A lower bound from overlapping impurity models for a ring of 13 sites in the Hubbard model

The 13 sites have one orbital each, and the 13 bonds are 1–2–…–13 and 1–13. The Hamiltonian is H = −t Σ hᵢⱼ + U Σ nᵢ↑nᵢ↓, where hᵢⱼ = Σσ (c†ᵢσ cⱼσ + h.c.) hops along a bond. Here t = 1 and U = 3, so energies are in units of t.

We bound E₀, the lowest energy of this finite lattice model with seven electrons, by writing H as small impurity models plus free electrons.

Bounds are rounded outwards (lower ones down, upper ones up). Gaps and their percentages come from the printed numbers.

The one-electron levels are −2, −1.771 (twice), −1.136 (twice), −0.241 (twice), 0.709 (twice), 1.497 (twice) and 1.942 (twice), so seven free electrons leave an open shell, with one in the two orbitals at −1.136. The best determinant found gives −9.534 and a Lanczos vector of spin 1/2 over 204,490 determinants gives E₀ ≤ −10.401. The difference, 0.867, serves as the correlation energy.

Let P be the spin-summed density matrix of free electrons at a temperature τ. For τ = 1, the best of seven tried for single sites, the chemical potential is −1.43 and the occupations, each rounded from its full value, are 1.28, 1.17 (×2), 0.85 (×2), 0.47 (×2), 0.21 (×2), 0.10 (×2) and 0.07 (×2). In P, site i is tied to just one other orbital, its bath fᵢ ∝ Σ Pᵢⱼcⱼ over j ≠ i. Since 3n↑n↓ = 1.5(n − 1)² + 1.5(n − 1), we take from H, for each site, the two-orbital piece 1.5(nᵢ − 1)² − vΣσ(c†ᵢσfᵢσ + h.c.) + a(nᵢ − 1) + b(Σσ f†ᵢσfᵢσ − 1), with fᵢ normalized. What remains has no interaction, and the lowest energies of all the parts add up to a lower bound, although the fᵢ overlap. A piece's lowest energy is taken over all electron numbers. Below, fᵢ is row i of 100P, rounded and without its smallest entries, for the first of the equivalent sites; v, a and b are tuned; and the slack is the piece's mean in the symmetry-averaged trial state less its bound.

sites | fᵢ ∝ | v | a | b | energy ≥ | slack
1, 2, 3, 4, 5, 6, 7, 8, 9, 10, 11, 12, 13 | 31c₂ + 31c₁₃ + 7c₃ + 7c₁₂ | 0.65 | 1.94 | 0.38 | −1.0607 | 0.051

The 13 pieces add up to at least −13.7891. H's one-body matrix less theirs has eigenvalues e = −2.8283, −2.6361 (twice), −2.3732 (twice), −2.3681 (twice), −2.3651 (twice), −2.1127 (twice) and −1.8106 (twice), and the remainder is Σ e(n − 1) over those orbitals, plus (U/2)(7 − 13) = −9. With 7 electrons Σ e(n − 1) is at least 11.585, so E₀ ≥ −9 + 11.585 − 13.7891 = −11.2041. The 13 pieces' slacks add up to 0.663, which is 83% of the 0.8031 between this and the upper bound.

With P unrounded, τ sets how far the baths reach. A piece can also be a bond with its baths (orthogonalized to it and each other), any one-body terms and tuned shares of U. Each bound is found and verified in about 0.03 s for sites and 0.1 s for bonds, and gaps are shares of the correlation energy.

τ | neighbours' share of Σ Pᵢⱼ², i ≠ j | E₀ ≥ from 13 sites | gap | E₀ ≥ from 13 bonds | gap
0.1 | 66% | −11.690 | 149% | −11.359 | 110%
0.2 | 71% | −11.513 | 128% | −11.244 | 97%
0.3 | 77% | −11.407 | 116% | −11.218 | 94%
0.5 | 85% | −11.306 | 104% | −11.180 | 90%
0.7 | 91% | −11.225 | 95% | −11.106 | 81%
1 | 95% | −11.156 | 87% | −11.060 | 76%
2 | 99% | −11.162 | 88% | −11.062 | 76%

At τ = 1, the 13 connected triples with their baths (up to six orbitals, 3.4 s) give E₀ ≥ −10.761, a gap of 42%. Without baths, the bounds and gaps are −12.220 (210%) for sites, −12.216 (209%) for bonds, −11.228 (95%) for triples and −11.081 (78%) for connected sets of four. At best, −10.761 ≤ E₀ ≤ −10.401. At other U, the best of those temperatures give:

U | best determinant | E₀ ≤ | τ | E₀ ≥ from sites | gap | τ | E₀ ≥ from bonds | gap
0.5 | −11.7592 | −11.7914 | 2 | −12.0005 | 649% | 2 | −11.9759 | 573%
1 | −11.300 | −11.423 | 2 | −11.782 | 292% | 1 | −11.737 | 255%
2 | −10.392 | −10.836 | 1 | −11.396 | 126% | 1 | −11.342 | 114%
4 | −8.923 | −10.074 | 2 | −11.003 | 81% | 2 | −10.854 | 68%
8 | −8.296 | −9.344 | 2 | −10.700 | 129% | 2 | −10.400 | 101%